Raising a lower bound a few operators at a time: one N=O bond of nitrosomethane with its N–O bond stretched to 1.65 Å

Nitrosomethane (CH₃NO, SMILES CN=O), with its N–O bond stretched from 1.21 to 1.65 Å. We keep 4 electrons in 4 localized RHF/6-31G* orbitals, and freeze the other 20. Filled in the mean field: 1 = σ(N–O), 2 = π(N–O). Empty: 3 = π*(N–O), 4 = σ*(N–O).

Let a_p and b_p remove an up and a down electron from orbital p, and E_pq = a_p†a_q + b_p†b_q. Then H = Σ h_pq E_pq + ½ Σ (pq|rs) (E_pq E_rs − δ_qr E_ps) is defined by these rounded integrals, with h_pq = h_qp and (pq|rs) = (qp|rs) = (rs|pq). Any others are set to zero. That can drop small repulsion integrals, apart from their mean field, which we add to h. With that and the rounding, this H is only a model of the active space. Energies are in millihartree.
h11 = −2346, h22 = −2033, h33 = −1687, h44 = −1908, h14 = 164, h23 = 94
(11|11) = 686, (11|22) = 484, (11|33) = 548, (11|44) = 605, (22|22) = 644, (22|33) = 395, (22|44) = 585, (33|33) = 635, (33|44) = 478, (44|44) = 680
(12|12) = 26, (13|13) = 34, (14|14) = 187, (23|23) = 100, (24|24) = 28, (34|34) = 23
(11|14) = 68, (11|23) = 24, (22|14) = −123, (22|23) = −127, (33|14) = 120, (33|23) = 89, (44|14) = −72, (44|23) = −65
(12|13) = 15, (12|24) = −15, (12|34) = 20, (13|24) = 13, (13|34) = 22, (14|23) = 111, (24|34) = −5

E₀ is the lowest energy of this finite-basis H for N↑ = 2 up and N↓ = 2 down electrons. Write u_p = a_p†a_p and d_p = b_p†b_p for the occupations. ⟨H⟩ is linear in the moments, the expectation values of normal-ordered products, which make up the reduced density matrices (RDMs). As H is real, we can take the state to be real, so that a product and its adjoint have the same moment. We also average every state over exchanging up and down, so that ⟨d1⟩ = ⟨u1⟩ and so on. Minimizing ⟨H⟩ over all values of the moments that meet a chosen set of necessary conditions is a semidefinite program, and gives a lower bound (the variational 2-RDM method, or bootstrap).

The N-representability conditions that we impose are:
- Sum rules: ⟨(N↑ − 2)X⟩ = ⟨(N↓ − 2)X⟩ = 0, where X is 1, a_p†a_q or b_p†b_q.
- Products of occupations have the moments of some probability distribution over determinants. Any other moment has the box bounds ±0.5.
- The square O†O has ⟨O†O⟩ ≥ 0 for every real combination O of the operators in a chosen basis, so that their moment matrix ⟨A†B⟩ is positive semidefinite. It has a block for each way of changing N↑ and N↓, up to exchanging them: a†a (with b†b and 1), a†b, aa, ba, a†a†, a†b†, a and a†. Complete blocks give the P (pair), Q (hole pair) and G (particle–hole) conditions.

This H is small enough to diagonalize, so we do that first. To make a trial state, we take the main kets of the exact lowest state, and optimize and round their amplitudes. This trial state, which we don't normalize, gives an upper bound. In its kets, pq creates the singlet pair a_p†b_q† + a_q†b_p†, and pp creates a_p†b_p†.
ψ = 100|11 22⟩ + 35|11 23⟩ − 24|11 33⟩ − 20|14 23⟩ − 13|14 22⟩ − 13|22 44⟩ − 7|13 24⟩ + 6|14 33⟩ + 6|33 44⟩ − 4|23 44⟩
Its energy is U ≈ −5664.422, and its correlation energy, counted from its first ket, is 120. The orbitals hold 1.86, 1.66, 0.34 and 0.14 electrons. By the gap we mean U minus the lower bound, and by a gain or loss a rise or fall of the lower bound. We also solve with complete blocks beforehand, and use that bound and E₀ to judge our progress and decide when to stop.

We start with the operators that act on a single orbital:
Complete blocks: a, a†
Block a†a: 1, u1, u2, u3, u4, d1, d2, d3, d4
Block a†b: a1†b1, a2†b2, a3†b3, a4†b4
Block ba: b1a1, b2a2, b3a3, b4a4
Block a†b†: a1†b1†, a2†b2†, a3†b3†, a4†b4†
The bound is then −8732.

At each step we look for single operators or small groups that would rule out the current minimizer, and shortlist them, mainly by cheap estimates that use ψ. We try each candidate by solving again, and keep the one that raises the bound most per operator. Those that we show or work through are picked afterwards: the winner, and a sample that favours large gains and violations. Choices are made before rounding, and ties or very near ties are broken arbitrarily. Gains, losses and computed bounds follow from the rounded gaps, so a very small gain or loss shows as zero. Moments, matrix entries, weights and other diagnostics are each rounded from unrounded values, so they can disagree in the last digits, or show as zero when small. Numbers are computed in floating point unless they are called proved. Proved bounds are rounded outwards, and the windows between them come from the printed numbers, as do percentages. By the minimizer we mean the optimal moments, taken near their analytic centre if they aren't unique.

The dual solution is a certificate: it writes ⟨H⟩ as the bound plus nonnegative terms, such as weighted squares. A term's slack is its value in ψ, so the slacks add up to the gap and show where the bound, or ψ, falls short. In a tight certificate, an operator's square can therefore have a large weight only if the operator nearly annihilates ψ. A certificate's split into squares isn't unique, so squares that we quote in different places can come from different splits. In tables, O combines the new operators, and perhaps some already in the basis, so that its square has a negative average at the minimizer.

Step 1. The gap is 3068. We try 27 candidates, and show 6.
The off-diagonal moments that lower the minimizer's energy most, relative to ψ, are ⟨d2a1†a4⟩ = 0.5 (−0.10 in ψ; coefficient −492 in ⟨H⟩, counting every term with this moment), ⟨u2a1†a4⟩ = 0.5 (−0.12 in ψ; coefficient −432 in ⟨H⟩), ⟨a1†b3†b2a4⟩ = −0.5 (0.00 in ψ; coefficient 444 in ⟨H⟩) and ⟨d3a1†a4⟩ = −0.5 (−0.05 in ψ; coefficient 480 in ⟨H⟩).
add | O | ⟨O†O⟩ | in ψ | gain
a1†a4 | a1†a4 + 0.7 u3 − 0.7 d4 | −1.4 | 0.07 | 972
a1†a4, a2†a3 | a1†a4 + a2†a3 + d3 | −3.0 | 0.20 | 1539
b1†b4 | b1†b4 + 0.7 u3 − 0.7 u4 | −1.4 | 0.07 | 972
a1†b4 | a1†b1 − a1†b4 | −1.0 | 0.03 | 202
a3a1, a4a3 | a3a1 − a4a3 | −1.0 | 0.10 | 380
a3†b2† | a1†b1† + a3†b2† | −0.90 | 0.14 | 302
We keep a1†a4, which moves an electron from σ*(N–O) to σ(N–O). The new certificate has a1†a4 in the square of a1†a4 − 0.47 d2 + 0.17 u3 + 0.8 + …, with weight 815, and its cross terms with a1†a4 supply 283 of the coefficient 392 of ⟨u3a1†a4⟩ in ⟨H⟩.

Step 2. The gap is 2096. We try 26 candidates, and show 11.
Terms with most slack, taking at most one from each block: 444(0.5 + ⟨a1†b3†b2a4⟩) has 222; 484(0.5 + ⟨d3a2†a3⟩) has 208; 364(0.5 − ⟨a1†a3†a4a2⟩) has 188.
Off the diagonal, the energy is lowered most by ⟨a1†b3†b2a4⟩ = −0.5 (0.00 in ψ; coefficient 444 in ⟨H⟩), ⟨a1†a3†a4a2⟩ = 0.5 (−0.02 in ψ; coefficient −364 in ⟨H⟩), ⟨a1†b2†b3a4⟩ = −0.5 (−0.12 in ψ; coefficient 444 in ⟨H⟩) and ⟨a1†a2†a4a3⟩ = 0.5 (0.07 in ψ; coefficient −392 in ⟨H⟩).
The minimizer has ⟨u1a2†a3⟩ = −0.5 (0.19 in ψ; coefficient 36 in ⟨H⟩), ⟨a1†b3†b2a4⟩ = −0.5 (0.00 in ψ; coefficient 444 in ⟨H⟩), ⟨d1a1†a4⟩ = −0.39 (−0.17 in ψ; coefficient 272 in ⟨H⟩), ⟨u1⟩ = 0.67, ⟨u3⟩ = 0.49, ⟨u4⟩ = 0.33, ⟨u1u4⟩ = 0 and ⟨u2u3⟩ = 0. For O = a1†a4 + b2†b3 + 0.8 d1,
⟨O†O⟩ = [⟨u4⟩ − ⟨u1u4⟩] + [⟨u3⟩ − ⟨u2u3⟩] + 0.64⟨u1⟩ + 2⟨a1†b3†b2a4⟩ + 1.6⟨d1a1†a4⟩ + 1.6⟨u1a2†a3⟩ = 0.33 + 0.49 + 0.43 − 1.00 − 0.62 − 0.80 = −1.17, against 0.86 in ψ.
Adding b2†b3 would constrain ⟨a1†b3†b2a4⟩, ⟨d3a2†a3⟩, ⟨d1a2†a3⟩, ⟨u1a2†a3⟩ and 3 more, whose box-bound terms have slack 222 + 208 + 153 + 107 + 212 = 902. It gains 602.
Other candidates:
add | O | ⟨O†O⟩ | in ψ | gain
a2†a3 | a1†a4 + a2†a3 + 0.8 d1 | −1.2 | 0.88 | 567
a2†a3, a3†a2 | a1†a4 + 0.9 d3 + 0.8 a2†a3 + 0.8 a3†a2 | −2.2 | 0.45 | 952
a3†a2 | a1†a4 + 0.9 a3†a2 + 0.8 d1 | −1.1 | 1.2 | 610
b3†b2 | a1†a4 + 0.9 b3†b2 + 0.8 d1 | −1.1 | 1.1 | 610
a1†b4 | a1†b4 + 0.8 a2†b2 − 0.8 a3†b3 | −1.5 | 0.27 | 75
a4†b1 | a2†b2 − a3†b3 + a4†b1 | −1.6 | 1.3 | 153
b1a4 | b3a3 + 0.9 b1a4 | −0.59 | 0.088 | 70
a1†b4†, a2†b3† | a2†b2† − 0.9 a1†b4† − 0.9 a2†b3† | −2.0 | 0.06 | 386
a2†b3† | a2†b3† + 0.9 a1†b1† − 0.8 a2†b2† | −1.2 | 0.05 | 256
a3†b2† | a3†b2† + 0.9 a1†b1† − 0.8 a2†b2† | −1.2 | 0.05 | 256
We keep a3†a2, which moves an electron from π(N–O) to π*(N–O). The new certificate has a3†a2 in the square of a3†a2 − 0.96 d2 + 0.62 a1†a4 + 1.11 + …, with weight 316, and its cross terms with a3†a2 supply all of the coefficient −392 of ⟨a1†a2†a4a3⟩ in ⟨H⟩.

Step 3. The gap is 1486. We try 24 candidates, and show 8.
Off the diagonal, the energy is lowered most by ⟨a1†b3†b2a4⟩ = −0.5 (0.00 in ψ; coefficient 444 in ⟨H⟩), ⟨a1†a3†a4a2⟩ = 0.5 (−0.02 in ψ; coefficient −364 in ⟨H⟩), ⟨a1†b2†b3a4⟩ = −0.5 (−0.12 in ψ; coefficient 444 in ⟨H⟩) and ⟨a1†a4⟩ = −0.37 (−0.15 in ψ; coefficient 656 in ⟨H⟩).
The minimizer has ⟨a1†a3†a4a2⟩ = 0.5 (−0.02 in ψ; coefficient −364 in ⟨H⟩) and ⟨a1†b3†b2a4⟩ = −0.5 (0.00 in ψ; coefficient 444 in ⟨H⟩). For A = a2†a3, B = a1†a4, C = b1†b4 and D = d3,
⟨A†A⟩ = ⟨u3⟩ − ⟨u2u3⟩ = 0.38
⟨A†B⟩ = −⟨a1†a3†a4a2⟩ = −0.5, ⟨B†B⟩ = ⟨u4⟩ − ⟨u1u4⟩ = 0.28
⟨A†C⟩ = ⟨a1†b3†b2a4⟩ = −0.5, ⟨B†C⟩ = ⟨a1†b4†b1a4⟩ = −0.11, ⟨C†C⟩ = ⟨u4⟩ − ⟨u1u4⟩ = 0.28
⟨A†D⟩ = ⟨d3a2†a3⟩ = −0.34, ⟨B†D⟩ = ⟨d3a1†a4⟩ = −0.22, ⟨C†D⟩ = ⟨u3a1†a4⟩ = −0.28, ⟨D†D⟩ = ⟨u3⟩ = 0.38
So O = A + 0.8B + 0.8C + 0.7D has ⟨O†O⟩ = −1.9, against 0.24 in ψ.
Adding a2†a3 and b1†b4 would constrain ⟨a1†b3†b2a4⟩, ⟨a1†a3†a4a2⟩ and ⟨a1†b2†b3a4⟩, whose box-bound terms have slack 222 + 188 + 167 = 577. They gain 910, and separately they gain 342 and 357.
Other candidates:
add | O | ⟨O†O⟩ | in ψ | gain
a2†a3 | a1†a4 + a2†a3 + 0.7 d3 | −0.92 | 0.18 | 342
b1†b4 | b1†b4 + 0.8 a3†a2 + 0.8 d3 | −0.77 | 0.36 | 357
a2†b3 | a2†b3 − 0.8 a1†b1 + 0.8 a4†b4 | −1.5 | 0.15 | 148
a3†b2 | a3†b2 − 0.9 a1†b1 + 0.9 a4†b4 | −1.5 | 0.84 | 108
a4†b1 | a2†b2 − a3†b3 + 0.9 a4†b1 | −1.3 | 1.1 | 167
a1†b4†, a2†b3† | a1†b4† − 0.9 a2†b2† + 0.8 a2†b3† | −1.8 | 0.06 | 244
a3†b2† | a3†b2† + 0.9 a1†b1† − 0.7 a2†b2† | −1.0 | 0.06 | 92
We keep a2†a3 and b1†b4. The new certificate has a2†a3 in the square of b1†b4 + 0.82 a1†a4 + 0.75 a2†a3 + 0.86 + …, with weight 298, and its cross terms with a2†a3 supply all of the coefficient 444 of ⟨a1†b3†b2a4⟩ in ⟨H⟩.

Step 4. The gap is 576. We try 24 candidates, and show 13.
Terms with most slack: the square of b1†b4 + 0.79 a1†a4 − 0.64 d2 + 0.87 + … with weight 411 has 66; the square of a2†b2 − a3†b3 + … with weight 104 has 50.
(a) The minimizer has ⟨a1†b4†b3a2⟩ = −0.5 (0.00 in ψ; coefficient 80 in ⟨H⟩) and ⟨a1†b4†b3a3⟩ = −0.5 (0.00 in ψ; coefficient 88 in ⟨H⟩). For A = a1†b4†, B = a2†b3† and C = a3†b3†,
⟨A†A⟩ = 1 − ⟨u1⟩ − ⟨u4⟩ + ⟨u1d4⟩ = 0.01
⟨A†B⟩ = ⟨a1†b4†b3a2⟩ = −0.5, ⟨B†B⟩ = 1 − ⟨u2⟩ − ⟨u3⟩ + ⟨u2d3⟩ = 0.32
⟨A†C⟩ = ⟨a1†b4†b3a3⟩ = −0.5, ⟨B†C⟩ = −⟨a2†a3⟩ + ⟨d3a2†a3⟩ = −0.34, ⟨C†C⟩ = 1 − 2⟨u3⟩ + ⟨u3d3⟩ = 0.33
So O = A + 0.7B + 0.7C has ⟨O†O⟩ = −1.4, against 0.20 in ψ.
Adding a1†b4† and a2†b3† would constrain ⟨a1†b4†b3a3⟩, ⟨a1†b4†b3a2⟩, ⟨a1†b4†b2a2⟩, ⟨a1†b1†b3a2⟩ and ⟨a2†b3†b4a4⟩, whose box-bound terms have slack 44 + 40 + 30 + 30 + 10 = 154. They gain 180, and separately they gain 102 and 33.
(b) The minimizer has ⟨a1†b4†b2a2⟩ = 0.5 (0.00 in ψ; coefficient −60 in ⟨H⟩), ⟨u2d2⟩ = 0.33 (0.70 in ψ), ⟨u1⟩ = 0.77, ⟨u2⟩ = 0.65, ⟨u4⟩ = 0.23 and ⟨u1d4⟩ = 0.01. For O = a2†b2† − a4†b1†,
⟨O†O⟩ = [1 − 2⟨u2⟩ + ⟨u2d2⟩] + [1 − ⟨u1⟩ − ⟨u4⟩ + ⟨u1d4⟩] − 2⟨a1†b4†b2a2⟩ = 0.03 + 0.01 − 1.00 = −0.96, against 0.10 in ψ.
Adding a4†b1† would constrain ⟨a1†b4†b3a3⟩ and ⟨a1†b4†b2a2⟩, whose box-bound terms have slack 44 + 30 = 74. It gains 102.
(c) The minimizer has ⟨a1†b4†b3a3⟩ = −0.5 (0.00 in ψ; coefficient 88 in ⟨H⟩) and ⟨u3d3⟩ = 0.02. For O = b4a1 + b3a3,
⟨O†O⟩ = ⟨u1d4⟩ + ⟨u3d3⟩ + 2⟨a1†b4†b3a3⟩ = 0.01 + 0.02 − 1.00 = −0.97, against 0.10 in ψ.
Adding b4a1 would constrain ⟨a1†b4†b3a3⟩ and ⟨a1†b4†b2a2⟩, whose box-bound terms have slack 44 + 30 = 74. It gains 103.
Gains from other candidates: b2†b3 → 79; b3†b2 → 39; b4†b1 → 72; a1†b4 → 69; a2†b3 → 41; a3†b2 → 85; b4a1 and b3a2 → 175; b3a2 → 28; b2a3 and b1a4 → 175; a3†b2† and a4†b1† → 180.
We keep b4a1, which takes a pair from σ(N–O) and σ*(N–O). The new certificate has b4a1 in the square of b4a1 + 0.5 b1a1 + 0.38 b4a4 + 0.19 b3a3 + …, with weight 234, and its cross terms with b4a1 supply all of the coefficient 88 of ⟨a1†b4†b3a3⟩ in ⟨H⟩.

Step 5. The gap is 473. We try 22 candidates, and show 12.
(a) The minimizer has ⟨a1†b4†b3a2⟩ = −0.5 (0.00 in ψ; coefficient 80 in ⟨H⟩), ⟨a2†b3†b4a4⟩ = 0.5 (0.00 in ψ; coefficient −20 in ⟨H⟩), ⟨u1d4⟩ = 0.10, ⟨u2d3⟩ = 0.28, ⟨u4d4⟩ = 0.11 and ⟨d4a1†a4⟩ = 0.09. For O = b3a2 + 0.9 b4a1 − 0.8 b4a4,
⟨O†O⟩ = ⟨u2d3⟩ + 0.81⟨u1d4⟩ + 0.64⟨u4d4⟩ + 1.8⟨a1†b4†b3a2⟩ − 1.6⟨a2†b3†b4a4⟩ − 1.44⟨d4a1†a4⟩ = 0.28 + 0.08 + 0.07 − 0.90 − 0.80 − 0.13 = −1.40, against 0.14 in ψ.
Adding b3a2 would constrain ⟨a1†b4†b3a2⟩, ⟨a1†b1†b3a2⟩ and ⟨a2†b3†b4a4⟩, whose box-bound terms have slack 40 + 30 + 10 = 80. It gains 72.
(b) The minimizer has ⟨a1†b2†b4a2⟩ = 0.5 (0.02 in ψ; coefficient −60 in ⟨H⟩), ⟨a1†b3†b4a3⟩ = −0.5 (−0.02 in ψ; coefficient 88 in ⟨H⟩), ⟨a2†b3†b2a3⟩ = −0.28 (0.12 in ψ; coefficient 200 in ⟨H⟩), ⟨u1⟩ = 0.80, ⟨u2⟩ = 0.70, ⟨u3⟩ = 0.30, ⟨u2d2⟩ = 0.42 and ⟨u3d3⟩ = 0.02. For O = a2†b2 − a3†b3 + 0.9 a4†b1,
⟨O†O⟩ = [⟨u2⟩ − ⟨u2d2⟩] + [⟨u3⟩ − ⟨u3d3⟩] + 0.81[⟨u1⟩ − ⟨u1d4⟩] + 2⟨a2†b3†b2a3⟩ − 1.8⟨a1†b2†b4a2⟩ + 1.8⟨a1†b3†b4a3⟩ = 0.28 + 0.28 + 0.57 − 0.56 − 0.90 − 0.90 = −1.23, against 1.1 in ψ.
Adding a4†b1 would constrain ⟨a1†b3†b4a3⟩ and ⟨a1†b2†b4a2⟩, whose box-bound terms have slack 42 + 29 = 71. It gains 62.
Gains from other candidates: a1†a3 and b4†b3 → 35; b3†b2 → 41; a1†b4 → 72; a3†b2 → 42; b3a2 and b2a3 → 131; b2a3 → 54; b1a4 → 4; a1†b4† and a2†b3† → 81; a1†b4†, a2†b3† and a3†b2† → 137; a3†b2† → 28.
We keep b3a2, which takes a pair from π(N–O) and π*(N–O). To see why b3a2 and b2a2 go together, note that b3a2|11 23⟩ = b2a2|11 22⟩. These kets have amplitudes 35 and 100 in ψ, so they cancel in b3a2 − 0.35 b2a2. Its square averages to 0.021 in ψ, against 0.12 for b3a2 alone. The new certificate has b3a2 in the square of b3a2 + 0.77 b4a1 + 0.61 b3a3 − 0.44 b2a2 + …, with weight 52, and its cross terms with b3a2 supply all of the coefficient 80 of ⟨a1†b4†b3a2⟩ in ⟨H⟩.

Step 6. The gap is 401. We try 23 candidates, and show 9.
Off the diagonal, the energy is lowered most by ⟨d2a1†a4⟩ = 0.05 (−0.10 in ψ; coefficient −492 in ⟨H⟩), ⟨a1†b1†b4a4⟩ = −0.31 (−0.12 in ψ; coefficient 374 in ⟨H⟩), ⟨a2†b3†b2a3⟩ = −0.24 (0.12 in ψ; coefficient 200 in ⟨H⟩) and ⟨a1†b2†b3a4⟩ = −0.26 (−0.12 in ψ; coefficient 444 in ⟨H⟩).
add | O | ⟨O†O⟩ | in ψ | gain
a1†a3, b1†b2 | a1†a3 + 0.8 b1†b2 | −0.67 | 0.041 | 26
a4†a1 | b1†b4 + 0.4 a2†a3 + 0.4 a4†a1 + 0.3 a3†a2 + 0.3 u3 | −0.11 | 0.14 | 58
b4†b1 | a1†a4 + 0.6 d3 + 0.5 b4†b1 + 0.4 a2†a3 + 0.3 a3†a2 | −0.13 | 0.13 | 52
a1†b4 | a1†b4 + 0.8 a2†b2 − 0.8 a3†b3 | −1.5 | 0.27 | 71
a2†b3 | a1†b1 − a2†b3 | −0.90 | 0.087 | 43
b2a3 | b4a1 + 0.8 b2a3 | −0.57 | 0.13 | 59
a1†a4†, a2†a3† | a1†a4† + a2†a3† | −1.0 | 0.01 | 14
a1†b2†, a3†b1†, a4†b3† | a3†b1† + 0.9 a1†b2† + 0.6 a4†b3† | −1.4 | 0.18 | 56
a4†b1† | a2†b2† − 0.8 a4†b1† | −0.079 | 0.079 | 3
We keep a1†b4, which moves an electron from σ*(N–O) to σ(N–O) and flips its spin. Since a1†b4 puts an electron into the nearly full σ(N–O), it nearly annihilates ψ, and its square averages to only 0.019 there. The new certificate has a1†b4 in the square of a3†b3 − 0.68 a2†b2 − 0.49 a1†b1 − 0.36 a1†b4 + …, with weight 121, and its cross terms with a1†b4 supply all of the coefficient 88 of ⟨a1†b3†b4a3⟩ in ⟨H⟩.

Step 7. The gap is 330. We try 23 candidates, and show 11.
Slack in each block or other part of the certificate, leaving out any that rounds to zero: box bounds 141, determinants 6, a†a 78, a†b 52, ba 33, a†b† 20.
Terms with most slack: the square of b1†b4 + 0.81 a1†a4 − 0.61 d2 + 0.64 + … with weight 400 has 75; the square of a3†b3 − 0.9 a2†b2 − 0.32 a1†b4 + 0.04 a4†b4 + … with weight 120 has 49.
(a) The minimizer has ⟨a1†b2†b1a3⟩ = −0.5 (−0.01 in ψ; coefficient 60 in ⟨H⟩), ⟨u1⟩ = 0.79, ⟨u3⟩ = 0.27, ⟨u1d1⟩ = 0.72 and ⟨u2d3⟩ = 0.24. For O = a1†b1 − a2†b3,
⟨O†O⟩ = [⟨u1⟩ − ⟨u1d1⟩] + [⟨u3⟩ − ⟨u2d3⟩] + 2⟨a1†b2†b1a3⟩ = 0.07 + 0.03 − 1.00 = −0.90, against 0.087 in ψ.
Adding a2†b3 would constrain ⟨a1†b3†b4a2⟩, ⟨a1†b2†b1a3⟩ and ⟨a2†b4†b3a4⟩, whose box-bound terms have slack 39 + 29 + 10 = 78. It gains 75.
(b) The minimizer has ⟨a1†b2†b4a3⟩ = −0.5 (−0.05 in ψ; coefficient 52 in ⟨H⟩), ⟨u1d2⟩ = 0.58, ⟨u1d3⟩ = 0.20, ⟨u3d4⟩ = 0.07 and ⟨d3a1†a4⟩ = −0.17. For O = b4a3 + 0.9 b2a1 + 0.8 b1a3,
⟨O†O⟩ = ⟨u3d4⟩ + 0.81⟨u1d2⟩ + 0.64⟨u1d3⟩ + 1.8⟨a1†b2†b4a3⟩ + 1.6⟨d3a1†a4⟩ + 1.44⟨a1†b2†b1a3⟩ = 0.07 + 0.47 + 0.13 − 0.90 − 0.27 − 0.72 = −1.22, against 0.58 in ψ.
Adding b2a1, b1a3 and b4a3 would constrain ⟨a1†b2†b1a3⟩ and ⟨a1†b2†b4a3⟩, whose box-bound terms have slack 29 + 23 = 52. They gain 49, though none of them helps alone.
Gains from other candidates: a1†a3 and a2†a4 → 14; a1†a3 and b1†b2 → 26; a4†a1 → 60; b3†b2 → 52; a4a1 and a3a2 → 14; b2a3 → 51; a1†b2† and a3†b1† → 23; a1†b3† and a2†b1† → 23; a3†b2† → 10.
We keep a2†b3, which moves an electron from π*(N–O) to π(N–O) and flips its spin. Note that a2†b3|11 33⟩ = a2†b2|11 23⟩. These kets have amplitudes −24 and 35 in ψ, so they cancel in a2†b3 + 0.69 a2†b2. Its square averages to 0.010 in ψ, against 0.049 for a2†b3 alone. The new certificate has a2†b3 in the square of a2†b3 + 0.32 a2†b2 − 0.25 a1†b4 − 0.22 a3†b3 + …, with weight 160, and its cross terms with a2†b3 supply all of the coefficient 80 of ⟨a1†b3†b4a2⟩ in ⟨H⟩.

If a square averages to −v at the minimizer, forcing it up to zero should raise the bound by about kv²/2, where k is its stiffness. A new operator often gains more than that, since it allows other squares too. One extra solve gives the stiffness of every square: 1/k = gᵀ(∇²Φ)⁻¹g, where g is the gradient of that average with respect to the independent moments, and Φ = −μ Σ log det is the interior-point solver's barrier, summed over the blocks and scalar inequalities, at the central path's point with μ = gap/200. These estimates can be a poor guide, so we leave them out at steps where box bounds account for much of the gap, and out of a step's table, or its set of worked examples, if that has an estimate far above the gap.

Step 8. The gap is 255.0. We try 22 candidates, and show 10.
Off the diagonal, the energy is lowered most by ⟨d2a1†a4⟩ = 0.08 (−0.10 in ψ; coefficient −492 in ⟨H⟩), ⟨a1†b1†b4a4⟩ = −0.35 (−0.12 in ψ; coefficient 374 in ⟨H⟩), ⟨a1†b2†b3a4⟩ = −0.27 (−0.12 in ψ; coefficient 444 in ⟨H⟩) and ⟨d3a1†a4⟩ = −0.17 (−0.05 in ψ; coefficient 480 in ⟨H⟩).
add | lowest eigenvector of the enlarged matrix | eigenvalue −v | eigenvector's square in ψ | k | kv²/2 | gain
a2†a4, b1†b3 | 0.7 a2†a4 + 0.7 b1†b3 | −0.50 | 0.021 | 1200 | 150 | 23.9
a2†a4, b1†b3, b2†b4 | 0.7 b1†b3 + 0.5 a2†a4 − 0.5 b2†b4 | −0.69 | 0.026 | 590 | 140 | 35.9
a4†a1 | 0.7 b1†b4 + 0.4 a4†a1 + 0.4 a2†a3 + 0.2 a3†a2 + … | −0.15 | 0.093 | 5100 | 57 | 76.7
b2†b3 | 0.5 b2†b3 + 0.5 a2†a3 + 0.4 a1†a4 + 0.3 b1†b4 + … | −0.12 | 0.060 | 3700 | 27 | 34.5
b3†b2 | 0.6 b1†b4 + 0.5 a1†a4 + 0.4 b3†b2 + 0.3 a2†a3 + … | −0.13 | 0.12 | 4500 | 38 | 58.4
b4†b1 | 0.6 a1†a4 + 0.4 b4†b1 + 0.4 a2†a3 + 0.3 b1†b4 + … | −0.15 | 0.10 | 4300 | 48 | 70.1
a4†b1 | 0.8 a2†b3 − 0.5 a4†b1 + 0.2 a1†b4 + 0.1 a1†b1 + … | −0.26 | 0.18 | 1600 | 54 | 24.7
b2a3 | 0.7 b2a3 + 0.6 b4a1 + 0.3 b1a1 + 0.2 b3a2 + … | −0.55 | 0.060 | 1600 | 242 | 46.5
b1a4 | 0.7 b1a4 + 0.7 b3a2 + 0.2 b1a1 − 0.2 b2a2 + … | −0.51 | 0.032 | 1300 | 169 | 32.0
a1†b4†, a3†b2† | 0.7 a1†b4† + 0.6 a3†b2† + 0.3 a1†b1† − 0.1 a2†b2† + … | −0.52 | 0.023 | 1000 | 135 | 36.9
We keep a4†a1, which moves an electron from σ(N–O) to σ*(N–O).

Step 9. The gap is 178.3. We try 22 candidates, and show 11.
Slack by part: box bounds 63, determinants 2, a†a 49, a†b 39, ba 24, a†b† 1.
Terms with most slack: the square of b1†b4 + 0.57 a1†a4 + 0.42 a3†a2 + 0.72 + … with weight 549 has 45; the square of a3†b3 − 0.96 a2†b2 − 0.52 a1†b4 − 0.41 a2†b3 + … with weight 104 has 35; 52(0.5 + ⟨a1†b4†b2a3⟩) has 26.
(a) The minimizer has ⟨a1†b2†b4a3⟩ = −0.5 (−0.05 in ψ; coefficient 52 in ⟨H⟩), ⟨u1⟩ = 0.85, ⟨u3⟩ = 0.27, ⟨u1d4⟩ = 0.12 and ⟨u2d3⟩ = 0.24. For O = a2†b3 − 0.5 a4†b1,
⟨O†O⟩ = [⟨u3⟩ − ⟨u2d3⟩] + 0.25[⟨u1⟩ − ⟨u1d4⟩] + ⟨a1†b2†b4a3⟩ = 0.03 + 0.18 − 0.50 = −0.29, against 0.22 in ψ.
Adding a4†b1 gains 22.4.
(b) The minimizer has ⟨a1†b4†b2a3⟩ = −0.5 (0.00 in ψ; coefficient 52 in ⟨H⟩). For O = b1a4 + 0.9 b3a2,
⟨O†O⟩ = ⟨u1d4⟩ + 0.81⟨u2d3⟩ + 1.8⟨a1†b4†b2a3⟩ = 0.12 + 0.19 − 0.90 = −0.59, against 0.15 in ψ.
Adding b1a4 gains 30.5.
(c) For O = b4a1 + 0.9 b2a3,
⟨O†O⟩ = ⟨u1d4⟩ + 0.81⟨u2d3⟩ + 1.8⟨a1†b4†b2a3⟩ = 0.12 + 0.19 − 0.90 = −0.59, against 0.15 in ψ.
Adding b2a3 gains 53.4.
Gains from other candidates: a1†a3 and a2†a4 → 13.8; a1†a3, a2†a4 and b2†b4 → 35.1; a2†a4 and b1†b3 → 23.8; a3†b2 → 28.8; a1†a4† and a2†a3† → 14.0; a1†b4† and a3†b2† → 29.6; a2†b3† → 6.9; a2†b3† and a4†b1† → 29.6.
We keep b2a3, which takes a pair from π(N–O) and π*(N–O). Note that b2a3|11 23⟩ = b2a2|11 22⟩. These kets have amplitudes 35 and 100 in ψ, so they cancel in b2a3 − 0.35 b2a2. Its square averages to 0.021 in ψ, against 0.12 for b2a3 alone. The new certificate has b2a3 in the square of b3a2 + 0.95 b2a3 − 0.39 b2a2 + 0.3 b4a1 + …, with weight 90, and its cross terms with b2a3 supply all of the coefficient 52 of ⟨a1†b4†b2a3⟩ in ⟨H⟩.

Step 10. The gap is 124.9. We try 22 candidates, and show 8.
Terms with most slack: the square of b1†b4 + 0.57 a1†a4 − 0.48 d2 + 0.75 + … with weight 536 has 46; 52(0.5 + ⟨a1†b2†b4a3⟩) has 23; 28(0.5 + ⟨a1†a4†a3a2⟩) has 14.
Off the diagonal, the energy is lowered most by ⟨d2a1†a4⟩ = 0.01 (−0.10 in ψ; coefficient −492 in ⟨H⟩), ⟨a2†b3†b2a3⟩ = −0.10 (0.12 in ψ; coefficient 200 in ⟨H⟩) and ⟨a1†a2†a4a3⟩ = 0.18 (0.07 in ψ; coefficient −392 in ⟨H⟩).
add | O | ⟨O†O⟩ | in ψ | gain
b3†b2 | a1†a4 + b1†b4 + 0.6 a3†a2 − 0.6 u4 + 0.6 b3†b2 + 0.3 d1 | −0.16 | 0.42 | 34.6
b4†b1 | a1†a4 + 0.6 d3 − 0.4 u4 + 0.3 a2†a3 + 0.3 a3†a2 + 0.2 b4†b1 | −0.023 | 0.028 | 12.5
a3†b2 | a1†b4 − 0.6 a3†b2 | −0.34 | 0.21 | 19.4
a4†b1 | a2†b3 − 0.5 a4†b1 | −0.25 | 0.22 | 21.8
a4a1, a3a2 | a4a1 + a3a2 | −1.0 | 0.01 | 14.0
a1†a4†, a2†a3† | a1†a4† + a2†a3† | −1.0 | 0.01 | 14.0
a1†b4† | a2†b2† − 0.9 a1†b4† | −0.28 | 0.088 | 10.3
a4†b1† | a2†b2† − 0.9 a4†b1† | −0.28 | 0.088 | 10.3
We keep b3†b2, which moves an electron from π(N–O) to π*(N–O). The new certificate has b3†b2 in the square of b1†b4 + 0.69 a1†a4 + 0.26 b3†b2 + 0.83 + …, with weight 348, and its cross terms with b3†b2 supply −178 of the coefficient −392 of ⟨a1†a2†a4a3⟩ in ⟨H⟩.

Step 11. The gap is 90.3. We try 22 candidates, and show 9.
Slack by part: box bounds 37, determinants 2, a†a 26, a†b 12, ba 12, a†b† 1.
Terms with most slack: 52(0.5 + ⟨a1†b2†b4a3⟩) has 23; the square of b1†b4 − 0.36 d4 + 0.35 a1†a4 + 0.65 + … with weight 719 has 19.
Off the diagonal, the energy is lowered most by ⟨a1†b2†b3a4⟩ = −0.22 (−0.12 in ψ; coefficient 444 in ⟨H⟩), ⟨d2a1†a4⟩ = −0.03 (−0.10 in ψ; coefficient −492 in ⟨H⟩) and ⟨a1†b2†b4a3⟩ = −0.5 (−0.05 in ψ; coefficient 52 in ⟨H⟩).
add | O | ⟨O†O⟩ | in ψ | gain
a1†a3, b4†b2 | a1†a3 + 0.5 b4†b2 | −0.32 | 0.17 | 14.0
b1†b3, b2†b4 | b1†b3 − b2†b4 | −1.0 | 0.04 | 13.3
a3†b2 | a1†b4 − 0.5 a3†b2 | −0.28 | 0.15 | 17.9
a4†b1 | a2†b3 − 0.5 a4†b1 | −0.26 | 0.22 | 24.0
a4a1, a3a2 | a4a1 + a3a2 | −1.0 | 0.01 | 14.0
b1a4 | b4a1 + b1a4 − 0.5 b2a2 + 0.4 b1a1 | −0.082 | 0.24 | 0.7
a1†a4†, a2†a3† | a1†a4† + a2†a3† | −1.0 | 0.01 | 14.0
a1†b4† | a2†b2† − 0.9 a1†b4† | −0.24 | 0.088 | 5.1
a4†b1† | a2†b2† − 0.9 a4†b1† | −0.24 | 0.088 | 5.1
We keep a4†b1, which moves an electron from σ(N–O) to σ*(N–O) and flips its spin. Note that a1†b4|22 44⟩ = −a4†b1|11 22⟩. These kets have amplitudes −13 and 100 in ψ, so they cancel in a1†b4 − 0.13 a4†b1. Its square averages to 0.0039 in ψ, against 0.019 for a1†b4 alone. The new certificate has a4†b1 in the square of a1†b4 + 0.92 a2†b3 − 0.57 a3†b3 − 0.31 a4†b1 + …, with weight 91, and its cross terms with a4†b1 supply all of the coefficient 52 of ⟨a1†b2†b4a3⟩ in ⟨H⟩.

Step 12. The gap is 66.3. We try 22 candidates.
Terms with most slack: the square of b1†b4 − 0.4 u2 + 0.36 a1†a4 + 0.63 + … with weight 700 has 19; 28(0.5 + ⟨a1†a4†a3a2⟩) has 14.
Off the diagonal, the energy is lowered most by ⟨a1†b2†b3a4⟩ = −0.24 (−0.12 in ψ; coefficient 444 in ⟨H⟩), ⟨d2a1†a4⟩ = −0.03 (−0.10 in ψ; coefficient −492 in ⟨H⟩) and ⟨d3a1†a4⟩ = −0.10 (−0.05 in ψ; coefficient 480 in ⟨H⟩).
As a check, we then solve for each operator not yet in block a†a, with these gains: a1†a2 → 0.0; a1†a3 → 0.0; a2†a1 → 0.0; a2†a4 → 0.0; a3†a1 → 0.0; a3†a4 → 0.0; a4†a2 → 0.0; a4†a3 → 0.0; b1†b2 → 0.0; b1†b3 → 0.0; b2†b1 → 0.0; b2†b3 → 14.8; b2†b4 → 0.0; b3†b1 → 0.0; b3†b4 → 0.0; b4†b1 → 15.9; b4†b2 → 0.0; b4†b3 → 0.0.
And for each not yet in block a†b: a1†b2 → 0.0; a1†b3 → 0.0; a2†b1 → 0.0; a2†b4 → 0.0; a3†b1 → 0.0; a3†b2 → 3.9; a3†b4 → 0.0; a4†b2 → 0.0; a4†b3 → 0.0.
And for each not yet in block a†b†: a1†b2† → 0.0; a1†b3† → 0.0; a1†b4† → 3.8; a2†b1† → 0.0; a2†b3† → 1.7; a2†b4† → 0.0; a3†b1† → 0.0; a3†b2† → 1.7; a3†b4† → 0.0; a4†b1† → 3.8; a4†b2† → 0.0; a4†b3† → 0.0.
The best of these is also the best of our candidates. We keep b4†b1, which moves an electron from σ(N–O) to σ*(N–O).

Step 13. The gap is 50.4. We try 22 candidates, and show 9.
(a) The minimizer has ⟨a1†b4†b2a2⟩ = 0.11 (0.00 in ψ; coefficient −60 in ⟨H⟩), ⟨u2d4⟩ = 0.10 (0.04 in ψ), ⟨a1†b2†b3a4⟩ = −0.19 (−0.12 in ψ; coefficient 444 in ⟨H⟩), ⟨u1⟩ = 0.90, ⟨u2⟩ = 0.83, ⟨u4⟩ = 0.10, ⟨u1d2⟩ = 0.73, ⟨u1d3⟩ = 0.17 and ⟨a1†b1†b3a2⟩ = −0.04. For O = a2†b4 + 0.6 a1†b2 − 0.3 a3†b1,
⟨O†O⟩ = [⟨u4⟩ − ⟨u2d4⟩] + 0.36[⟨u2⟩ − ⟨u1d2⟩] + 0.09[⟨u1⟩ − ⟨u1d3⟩] − 1.2⟨a1†b4†b2a2⟩ + 0.6⟨a1†b2†b3a4⟩ + 0.36⟨a1†b1†b3a2⟩ = 0.000 + 0.036 + 0.066 − 0.132 − 0.114 − 0.014 = −0.158, against 0.042 in ψ.
Adding a1†b2, a2†b4 and a3†b1 gains 3.8, though none of them helps alone.
(b) The minimizer has ⟨a1†a4†a3a2⟩ = −0.5 (0.00 in ψ; coefficient 28 in ⟨H⟩), ⟨u1u4⟩ = 0 and ⟨u2u3⟩ = 0. For O = a4a1 + a3a2,
⟨O†O⟩ = ⟨u1u4⟩ + ⟨u2u3⟩ + 2⟨a1†a4†a3a2⟩ = 0.00 + 0.00 − 1.00 = −1.00, against 0.01 in ψ.
Adding a4a1 and a3a2 gains 14.0.
Gains from other candidates: b1†b2 and b3†b4 → 11.2; a1†b2, a2†b4 and a3†b4 → 3.0; b1a2 and b4a3 → 1.1; a1†a4† and a2†a3† → 14.0; a1†b4† → 3.3; a2†b1† and a3†b4† → 1.1; a4†b1† → 3.3.
We keep a4a1 and a3a2. Since a4a1 takes an electron from the nearly empty σ*(N–O), it nearly annihilates ψ, and its square averages to only 0.0033 there. The new certificate has a4a1 in the square of a4a1 + 0.53 a3a2, with weight 26, and its cross terms with a4a1 supply all of the coefficient 28 of ⟨a1†a4†a3a2⟩ in ⟨H⟩.

Step 14. The gap is 36.4. We try 22 candidates, and show 9.
Slack by part: determinants 0.3, a†a 13.3, a†b 10.9, aa 0.3, ba 10.6, a†b† 1.0.
Terms with most slack: the square of b1†b4 + 0.71 a1†a4 − 0.5 u2 + 0.84 + … with weight 427 has 9; the square of b3a2 + 0.9 b4a1 + 0.84 b2a3 − 0.73 b2a2 + … with weight 61 has 7.
Off the diagonal, the energy is lowered most by ⟨a1†b2†b3a4⟩ = −0.19 (−0.12 in ψ; coefficient 444 in ⟨H⟩), ⟨d2a1†a4⟩ = −0.05 (−0.10 in ψ; coefficient −492 in ⟨H⟩) and ⟨d3a1†a4⟩ = −0.10 (−0.05 in ψ; coefficient 480 in ⟨H⟩).
add | eigenvector | −v | in ψ | k | kv²/2 | gain
a1†a2, a4†a2, b2†b4 | 0.8 b2†b4 − 0.6 a1†a2 + 0.2 a4†a2 | −0.10 | 0.030 | 1100 | 5.5 | 2.9
a1†a2, b2†b4 | 0.8 b2†b4 − 0.6 a1†a2 | −0.072 | 0.032 | 880 | 2.3 | 1.7
a2†a4, b1†b2, b3†b1 | 0.8 a2†a4 − 0.5 b1†b2 + 0.2 b3†b1 | −0.093 | 0.036 | 1000 | 4.3 | 2.9
a1†b2, a2†b4, a3†b1 | 0.8 a2†b4 + 0.5 a1†b2 − 0.2 a3†b1 | −0.11 | 0.024 | 790 | 4.8 | 3.8
a3†b2 | 0.6 a2†b3 + 0.5 a1†b4 − 0.4 a3†b2 − 0.3 a2†b2 + … | −0.033 | 0.019 | 2200 | 1.2 | 2.6
b2a1, b1a2, b3a4 | b3a4 + 0.2 b2a1 + 0.2 b1a2 | −0.074 | 0.033 | 2000 | 5.5 | 2.8
a1†b4† | 0.7 a2†b2† − 0.7 a1†b4† + 0.2 a4†b4† + 0.1 a3†b3† + … | −0.11 | 0.012 | 1200 | 7.3 | 3.3
a3†b2† | 0.7 a1†b1† + 0.6 a3†b2† + 0.3 a3†b3† + 0.1 a4†b4† + … | −0.051 | 0.011 | 1000 | 1.3 | 1.7
a4†b1† | 0.7 a2†b2† − 0.7 a4†b1† + 0.2 a4†b4† + 0.1 a3†b3† + … | −0.11 | 0.012 | 1200 | 7.3 | 3.3
We keep a1†b4†, which puts a pair into σ(N–O) and σ*(N–O). The new certificate has a1†b4† in the square of a2†b2† + 0.32 a1†b1† + 0.29 a3†b3† − 0.18 a1†b4† + …, with weight 96, and its cross terms with a1†b4† supply −35 of the coefficient −60 of ⟨a1†b4†b2a2⟩ in ⟨H⟩.

Step 15. The gap is 33.1. We try 22 candidates, and show 9.
(a) The minimizer has ⟨u1d2⟩ = 0.72 (0.79 in ψ) and ⟨d1a2†a3⟩ = 0.13 (0.18 in ψ; coefficient 96 in ⟨H⟩). For A = a2†b1†, B = a3†b1† and C = a4†b3†,
⟨A†A⟩ = 1 − ⟨u1⟩ − ⟨u2⟩ + ⟨u1d2⟩ = 0.01
⟨A†B⟩ = −⟨a2†a3⟩ + ⟨d1a2†a3⟩ = −0.08, ⟨B†B⟩ = 1 − ⟨u1⟩ − ⟨u3⟩ + ⟨u1d3⟩ = 0.10
⟨A†C⟩ = ⟨a1†b2†b4a3⟩ = −0.16, ⟨B†C⟩ = ⟨a1†b3†b4a3⟩ = −0.06, ⟨C†C⟩ = 1 − ⟨u3⟩ − ⟨u4⟩ + ⟨u3d4⟩ = 0.72
So O = A + 0.5B + 0.2C has ⟨O†O⟩ = −0.092, against 0.040 in ψ.
Adding a2†b1†, a3†b1† and a4†b3† would give the enlarged matrix the lowest eigenvalue −0.075, whose eigenvector's square has stiffness 950, which suggests a gain of 2.7. They gain 1.8, though none of them helps alone.
(b) The minimizer has ⟨a1†b2†b4a3⟩ = −0.16 (−0.05 in ψ; coefficient 52 in ⟨H⟩). For A = a2†b3, B = a1†b4, C = a3†b2 and D = a4†b1,
⟨A†A⟩ = ⟨u3⟩ − ⟨u2d3⟩ = 0.055
⟨A†B⟩ = −⟨a1†b3†b4a2⟩ = 0.046, ⟨B†B⟩ = ⟨u4⟩ − ⟨u1d4⟩ = 0.042
⟨A†C⟩ = −⟨a2†b2†b3a3⟩ = 0.169, ⟨B†C⟩ = −⟨a1†b2†b4a3⟩ = 0.160, ⟨C†C⟩ = ⟨u2⟩ − ⟨u2d3⟩ = 0.69
⟨A†D⟩ = −⟨a1†b2†b4a3⟩ = 0.160, ⟨B†D⟩ = −⟨a1†b1†b4a4⟩ = 0.117, ⟨C†D⟩ = −⟨a1†b3†b4a2⟩ = 0.05, ⟨D†D⟩ = ⟨u1⟩ − ⟨u1d4⟩ = 0.84
So O = A + 0.8B − 0.4C − 0.3D has ⟨O†O⟩ = −0.036, against 0.027 in ψ.
Adding a3†b2 would give eigenvalue −0.029 and stiffness 2500, so we expect 1.1. It gains 2.4.
Gains from other candidates: b2†b3 → 1.6; b2a1 and b3a4 → 1.4; b1a4 → 0.0; a1†b2†, a1†b3† and a3†b4† → 1.8; a2†b1† and a3†b4† → 1.4; a2†b3† → 1.2; a3†b2† → 1.4.
We keep a3†b2, which moves an electron from π(N–O) to π*(N–O) and flips its spin. Note that a2†b3|11 33⟩ = −a3†b2|11 22⟩. These kets have amplitudes −24 and 100 in ψ, so they cancel in a2†b3 − 0.24 a3†b2. Its square averages to 0.0051 in ψ, against 0.049 for a2†b3 alone. The new certificate has a3†b2 in the square of a2†b3 − 0.35 a3†b2 − 0.2 a2†b2 − 0.16 a4†b1 + …, with weight 182, and its cross terms with a3†b2 supply 127 of the coefficient 200 of ⟨a2†b2†b3a3⟩ in ⟨H⟩.

Step 16. The gap is 30.7. We try 22 candidates, and show 12.
(a) The minimizer has ⟨a1†b2†b4a3⟩ = −0.14 (−0.05 in ψ; coefficient 52 in ⟨H⟩) and ⟨u1d2⟩ = 0.73 (0.79 in ψ). For A = a1†b2†, B = a2†b1†, C = a3†b4† and D = a4†b3†,
⟨A†A⟩ = 1 − ⟨u1⟩ − ⟨u2⟩ + ⟨u1d2⟩ = 0.01
⟨A†B⟩ = ⟨a1†b2†b1a2⟩ = 0.015, ⟨B†B⟩ = 1 − ⟨u1⟩ − ⟨u2⟩ + ⟨u1d2⟩ = 0.01
⟨A†C⟩ = ⟨a1†b2†b4a3⟩ = −0.14, ⟨B†C⟩ = ⟨a1†b2†b3a4⟩ = −0.20, ⟨C†C⟩ = 1 − ⟨u3⟩ − ⟨u4⟩ + ⟨u3d4⟩ = 0.73
⟨A†D⟩ = ⟨a1†b2†b3a4⟩ = −0.20, ⟨B†D⟩ = ⟨a1†b2†b4a3⟩ = −0.14, ⟨C†D⟩ = ⟨a3†b4†b3a4⟩ = 0.02, ⟨D†D⟩ = 1 − ⟨u3⟩ − ⟨u4⟩ + ⟨u3d4⟩ = 0.73
So O = A + B + 0.4C + 0.4D has ⟨O†O⟩ = −0.25, against 0.091 in ψ.
Adding a1†b2†, a2†b1†, a3†b4† and a4†b3† would give eigenvalue −0.11 and stiffness 1000, so we expect 6.1. They gain 4.8.
(b) The minimizer has ⟨u2u4⟩ = 0.100 (0.05 in ψ), ⟨a1†b2†b4a2⟩ = 0.063 (0.02 in ψ; coefficient −60 in ⟨H⟩), ⟨a2†b4†b3a4⟩ = 0.038 (0.009 in ψ; coefficient −20 in ⟨H⟩), ⟨u1⟩ = 0.90, ⟨u4⟩ = 0.100, ⟨u1u2⟩ = 0.72, ⟨u3u4⟩ = 0 and ⟨a1†a3†a4a2⟩ = −0.07. For O = a2†a4 − 0.5 b3†b4 − 0.4 b2†b1,
⟨O†O⟩ = [⟨u4⟩ − ⟨u2u4⟩] + 0.25[⟨u4⟩ − ⟨u3u4⟩] + 0.16[⟨u1⟩ − ⟨u1u2⟩] − ⟨a2†b4†b3a4⟩ − 0.8⟨a1†b2†b4a2⟩ + 0.4⟨a1†a3†a4a2⟩ = 0.000 + 0.025 + 0.029 − 0.038 − 0.050 − 0.028 = −0.062, against 0.028 in ψ.
Adding a2†a4, b2†b1 and b3†b4 would give eigenvalue −0.044 and stiffness 3800, so we expect 3.7. They gain 3.1, though none of them helps alone.
Gains from other candidates: a1†a2, a4†a3 and b1†b3 → 3.0; a2†a4, b2†b1, b3†b4 and b4†b2 → 3.8; b2†b3 → 0.7; a1†b3 and a4†b2 → 1.2; b2a1, b1a2, b4a3 and b3a4 → 4.4; b2a1 and b3a4 → 1.2; b3a1, b1a2 and b3a4 → 2.3; b3a1, b2a4 and b3a4 → 1.5; b4a2, b1a3 and b4a3 → 1.5; a2†b1†, a2†b4† and a4†b3† → 2.3.
We keep a1†b2†, a2†b1†, a3†b4† and a4†b3†. The new certificate has a3†b4† in the square of a1†b2† + a2†b1† + 0.38 a3†b4† + 0.38 a4†b3†, with weight 39, and its cross terms with a3†b4† supply 30 of the coefficient 52 of ⟨a1†b2†b4a3⟩ in ⟨H⟩.

With 21 operators added, the bound is −5690.33 and the gap is 25.91. We stop here to keep the program small.

To judge what completing one block would gain, we can add up kv²/2 over the negative eigenvectors that it would have at the last minimizer:
block | lowest eigenvalue | Σ kv²/2 | gain
a†a | −0.10 | 8.2 | 15.67
a†b | −0.041 | 0.46 | 0.54
aa | −0.040 | 1.4 | 0.94
ba | −0.049 | 4.2 | 5.78
a†a† | −0.040 | 1.4 | 0.94
a†b† | −0.051 | 3.2 | 6.08
Completing every block, which gives all of P, Q and G, would leave a gap of 9.24. Adding the T1 and T2 conditions as well, ⟨O†O + OO†⟩ ≥ 0 for every cubic O, would leave 2.400.

Call an orbital full if it holds over 1.5 electrons in ψ, empty if under 0.5, and otherwise half-full. This is what the bound loses when a whole class of operators is taken out of the basis, leaving aside the constant and any linear operators:
takes electrons from | puts them into | operators | loss
full | full | 6 | 403
empty | full | 5 | 933
full | empty | 6 | 398
empty | empty | 6 | 311
empty, full | – | 5 | 134.2
full, full | – | 2 | 42.2
empty, empty | – | 2 | 44.8
– | full, full | 4 | 37.4
– | empty, full | 1 | 3.24
– | empty, empty | 4 | 12.1

For a proof in whole numbers, we take the conditions that we chose, and leave out operators or split blocks wherever that loses little. We then search for whole numbers near their sum-of-squares certificate for 2⟨H⟩, by lattice reduction and simulated annealing, having found nothing good enough for ⟨H⟩. Each Gram matrix Z below is given by its lower triangle. It is positive semidefinite, since in Gaussian elimination every pivot is positive, and so Σ Z_AB ⟨A†B⟩ ≥ 0.

1: 1157
a1†a4: 725 757
b1†b4: 885 505 753
d2: −620 −371 −445 354
u2: −536 −322 −433 274 261
d4: −501 −312 −421 246 247 248
a2†a3: 509 303 384 −281 −237 −210 243
u4: −280 −332 −197 138 122 119 −111 164
d3: −150 43 −107 104 64 51 −73 −41 99
b3†b2: 256 187 196 −133 −121 −113 115 −74 −18 61
b4†b1: 152 142 102 −82 −67 −60 68 −62 0 38 29
a4†a1: 165 81 142 −84 −82 −79 74 −28 −26 36 17 28
a3†a2: 161 122 128 −83 −75 −72 71 −52 −7 38 24 23 26
Pivots: 1157, 303, 68, 5.6, 2.5, 6.1, 1.7, 7.1, 1.0, 0.12, 0.15, 0.18, 0.001

a2†b3: 456
a1†b4: −80 381
a4†b4: 59 105 237
a1†b1: −80 215 148 183
a2†b2: −49 79 −56 29 83
a3†b3: 3 −105 −35 −68 −43 49
a3†b2: −115 28 −39 20 45 −18 46
a4†b1: −20 −55 0 −20 −19 17 0 13
Pivots: 456, 367, 193, 12, 13, 3.6, 0.19, 0.21

a3a2: 97
a4a1: 28 54
Pivots: 97, 46

b3a3: 252
b3a2: 191 168
b4a4: 39 −3 106
b2a3: 134 119 −17 91
b4a1: 98 80 13 52 46
b2a2: −65 −69 29 −54 −27 37
b1a1: 52 37 21 23 22 −9 13
Pivots: 252, 23, 54, 3.4, 3.3, 0.06, 0.008

a2†b2†: 146
a1†b1†: 61 45
a1†b4†: −33 −18 18
a3†b3†: 35 16 −10 9
a4†b4†: 27 14 −9 7 6
Pivots: 146, 20, 10, 0.18, 0.02

a1†b2†: 91
a2†b1†: 81 75
a4†b3†: 34 31 13
a3†b4†: 29 27 11 10
Pivots: 91, 2.9, 0.11, 0.10

Sum rules: (N↑ − 2)(998 a1†a4 + 72 a2†a3 + 926 b1†b4 + 192 b2†b3)
Subtract the averages of all these from 2⟨H⟩. For example, these coefficients of 2⟨H⟩ split as follows:
⟨a1†a4⟩: 1312 = 3678 (a†a) + 430 (a†b) + 54 (a†b†) − 2850 (sum rules)
⟨a2†a3⟩: 752 = 1342 (a†a) − 134 (a†b) − 456 (sum rules)
⟨d1a1†a4⟩: 544 = −390 (a†b) + 44 (ba) − 36 (a†b†) + 926 (sum rules)
⟨u2a1†a4⟩: −864 = −1862 (a†a) + 998 (sum rules)
⟨d2a1†a4⟩: −984 = −1910 (a†a) + 926 (sum rules)
⟨a1†b2†b3a4⟩: 888 = 766 (a†a) + 122 (a†b†)
⟨d2a2†a3⟩: −1016 = −970 (a†a) + 8 (a†b) − 246 (ba) + 192 (sum rules)
The part of the remainder that has only occupations is −1570 − 9363⟨u1⟩ − 6193⟨u2⟩ − 7254⟨u3⟩ − 8557⟨u4⟩ + 1832⟨u1u2⟩ + 2056⟨u1u3⟩ + 3185⟨u1u4⟩ + 1497⟨u1d1⟩ + 1770⟨u1d2⟩ + 2192⟨u1d3⟩ + 2750⟨u1d4⟩ + 1205⟨u2u3⟩ + 1492⟨u2u4⟩ + 640⟨u2d2⟩ + 1695⟨u2d3⟩ + 1570⟨u2d4⟩ + 1718⟨u3u4⟩ + 1058⟨u3d3⟩ + 1971⟨u3d4⟩ + 1247⟨u4d4⟩.
Its lowest values on determinants, each averaged with its image under the exchange of up and down, are −11387 on u1u2d1d2, −11387 on u1u2d1d3, −11387 on u3u4d3d4, −11386.5 on u1u3d2d4, −11384 on u1u3d1d3 and −11382.5 on u1u3d3d4.
Every other moment cancels.
So E₀ ≥ −11387/2. The computed bound was −5690.33, so this shorter proof gives up 3.17.

With the trial state, we have proved −5693.50 ≤ E₀ ≤ −5664.42, a window of 29.08, or 24% of ψ's correlation energy. Our earlier diagonalization gave E₀ ≈ −5665.45, so the lower bound is off by 28.05 and the upper by 1.03.